Counting the bound states of a well behind a barrier

In the continuum in three dimensions, H = −∇² + V(r) (ħ = 1, mass ½), with V(r) = 40(r − 3)e^(−r). For E = 0, −10 and −30, limit the number N(ℓ) of levels below E with angular momentum ℓ, and the total Σ(2ℓ + 1)N(ℓ).

Limits and their constants are rounded outwards to the digits shown (lower ones down, upper ones up), before being turned into whole counts. The tables' limits and the percentages come from the printed numbers.

In t = ln r, N(ℓ) counts the levels of −d²/dt² − q below −λ², where λ = ℓ + ½ and q = r²(E − V). At E = 0, q = 40r²(3 − r)e^(−r), which peaks at r ≈ 1.3 and vanishes at 3.00. As q ≤ 31.35 ≤ 6.5², only ℓ ≤ 5 can count (Hardy). Each nodal interval needs its own share of ∫q₊^p dt, where q₊ = max(q, 0) (Bargmann for p = 1, otherwise Glaser–Martin–Grosse–Thirring):
∫q₊ dt ≈ 49.957, times 1/2, gives N ≤ 24.98/λ
∫q₊² dt ≈ 1098.9, times 3/16, gives N ≤ 206.1/λ³
∫q₊⁴ dt ≈ 761440, times 945/8192, gives N ≤ 87840/λ⁷
Solvable wells in t, with y ∝ r^b, give both limits. Morse's c + A(2y − y²) has ⌈(√A − √(λ² − c))/|b| − ½⌉ levels. Pöschl and Teller's c + Ay/(1 + y)² has ⌈(√(A + b²/4) − 2√(λ² − c))/b − ½⌉ levels. A negative count means none. Interval arithmetic proves:
(a) Aimed at ℓ = 4, y = (r/1.3)^(3/4) allows q ≥ −30.65 + 61(2y − y²), so N ≥ ⌈9.913 − 4√(λ² + 30.65)/3⌉.
(b) Aimed at ℓ = 0, y = (r/1.4)^(5/4) allows q ≥ −1.55 + 31(2y − y²), so N ≥ ⌈3.954 − 4√(λ² + 1.55)/5⌉.
(c) Aimed at ℓ = 4, y = (r/1.2)³ allows q ≤ 9.89 + 92y/(1 + y)², so N ≤ ⌈2.737 − 2√(λ² − 9.89)/3⌉ for λ² > 9.89.
(d) Aimed at ℓ = 0, y = (r/1.1)² allows q ≤ 0.01 + 136y/(1 + y)², so N ≤ ⌈5.353 − √(λ² − 0.01)⌉.
The table has the three integral limits that depend on λ, which are to be rounded down, and the lettered ones, which are to be rounded up. Then come the range that all the limits prove, and the true N from a validated node count.
ℓ | p=1 | p=2 | p=4 | (a) | (b) | (c) | (d) | proved | N
0 | 49.96 | 1650 | 11300000 | 2.50 | 2.88 | none | 4.87 | 3–5 | 4
1 | 16.7 | 61.1 | 5150 | 2.26 | 2.39 | none | 3.86 | 3–4 | 3
2 | 9.992 | 13.2 | 144 | 1.81 | 1.71 | none | 2.86 | 2–3 | 3
3 | 7.14 | 4.81 | 13.7 | 1.17 | 0.98 | 1.72 | 1.86 | 2 | 2
4 | 5.56 | 2.27 | 2.36 | 0.40 | 0.21 | 0.60 | 0.86 | 1 | 1
5 | 4.55 | 1.24 | 0.58 | −0.50 | −0.56 | −0.27 | −0.14 | 0 | 0
The total, 51, is bracketed by 3 + 9 + 10 + 14 + 9 = 45 and 5 + 12 + 15 + 14 + 9 = 55. For ℓ ≤ 5, Bargmann alone allows 280, and all the integrals 188. Numerically, as λ rises from ½, N drops at λ ≈ 1.13, 2.58, 3.86 and 5.04. These have Σλ ≈ 12.61 and Σλ³ ≈ 204.2, which are 50% and 99% of their Lieb–Thirring limits, 24.98 and 206.1.

At E = −10, q = −10r² − 40r²(r − 3)e^(−r), which peaks at r ≈ 0.93 and vanishes at 1.67. As q ≤ 19.61 ≤ 4.5², only ℓ ≤ 3 can count. The integrals are about 26.951, 366.82 and 99050, so N ≤ 13.48/λ, 68.78/λ³ and 11430/λ⁷.
(a) Aimed at ℓ = 2, y = r/0.93 allows q ≥ −11.76 + 31(2y − y²), so N ≥ ⌈5.067 − √(λ² + 11.76)⌉.
(b) Aimed at ℓ = 0, y = (r/0.98)^(3/2) allows q ≥ −0.28 + 19(2y − y²), so N ≥ ⌈2.405 − 2√(λ² + 0.28)/3⌉.
(c) Aimed at ℓ = 2, y = (r/0.82)³ allows q ≤ 2.94 + 76y/(1 + y)², so N ≤ ⌈2.449 − 2√(λ² − 2.94)/3⌉ for λ² > 2.94.
(d) Aimed at ℓ = 0, y = (r/0.7)^(5/2) allows q ≤ 0.18 + 104y/(1 + y)², so N ≤ ⌈3.610 − 4√(λ² − 0.18)/5⌉.
ℓ | p=1 | p=2 | p=4 | (a) | (b) | (c) | (d) | proved | N
0 | 26.96 | 551 | 1470000 | 1.60 | 1.91 | none | 3.40 | 2–4 | 3
1 | 8.99 | 20.4 | 669 | 1.32 | 1.34 | none | 2.46 | 2–3 | 2
2 | 5.40 | 4.41 | 18.8 | 0.82 | 0.70 | 1.24 | 1.64 | 1–2 | 1
3 | 3.86 | 1.61 | 1.78 | 0.16 | 0.04 | 0.42 | 0.84 | 1 | 1
The total, 21, is bracketed by 2 + 6 + 5 + 7 = 20 and 4 + 9 + 10 + 7 = 30.

At E = −30, q = −30r² − 40r²(r − 3)e^(−r), which peaks at r ≈ 0.60 and vanishes at 0.987. As q ≤ 8.17 ≤ 3.5², only ℓ ≤ 2 can count. The integrals are about 10.2885, 57.640 and 2681.0, so N ≤ 5.145/λ, 10.81/λ³ and 309.3/λ⁷.
(a) Aimed at ℓ = 0, y = (r/0.6)^(3/2) allows q ≥ −0.43 + 8.3(2y − y²), so N ≥ ⌈1.420 − 2√(λ² + 0.43)/3⌉.
(b) Aimed at ℓ = 2, y = (r/0.59)³ allows q ≤ 2 + 24.8y/(1 + y)², so N ≤ ⌈1.234 − 2√(λ² − 2)/3⌉ for λ² > 2.
(c) Aimed at ℓ = 0, y = (r/0.5)^(5/2) allows q ≤ 0.14 + 36y/(1 + y)², so N ≤ ⌈1.952 − 4√(λ² − 0.14)/5⌉.
ℓ | p=1 | p=2 | p=4 | (a) | (b) | (c) | proved | N
0 | 10.3 | 86.5 | 39600 | 0.87 | none | 1.69 | 1–2 | 1
1 | 3.43 | 3.21 | 18.2 | 0.32 | 0.91 | 0.79 | 1 | 1
2 | 2.06 | 0.70 | 0.51 | −0.31 | −0.14 | −0.02 | 0 | 0
The total, 4, is bracketed by 1 + 3 = 4 and 2 + 3 = 5.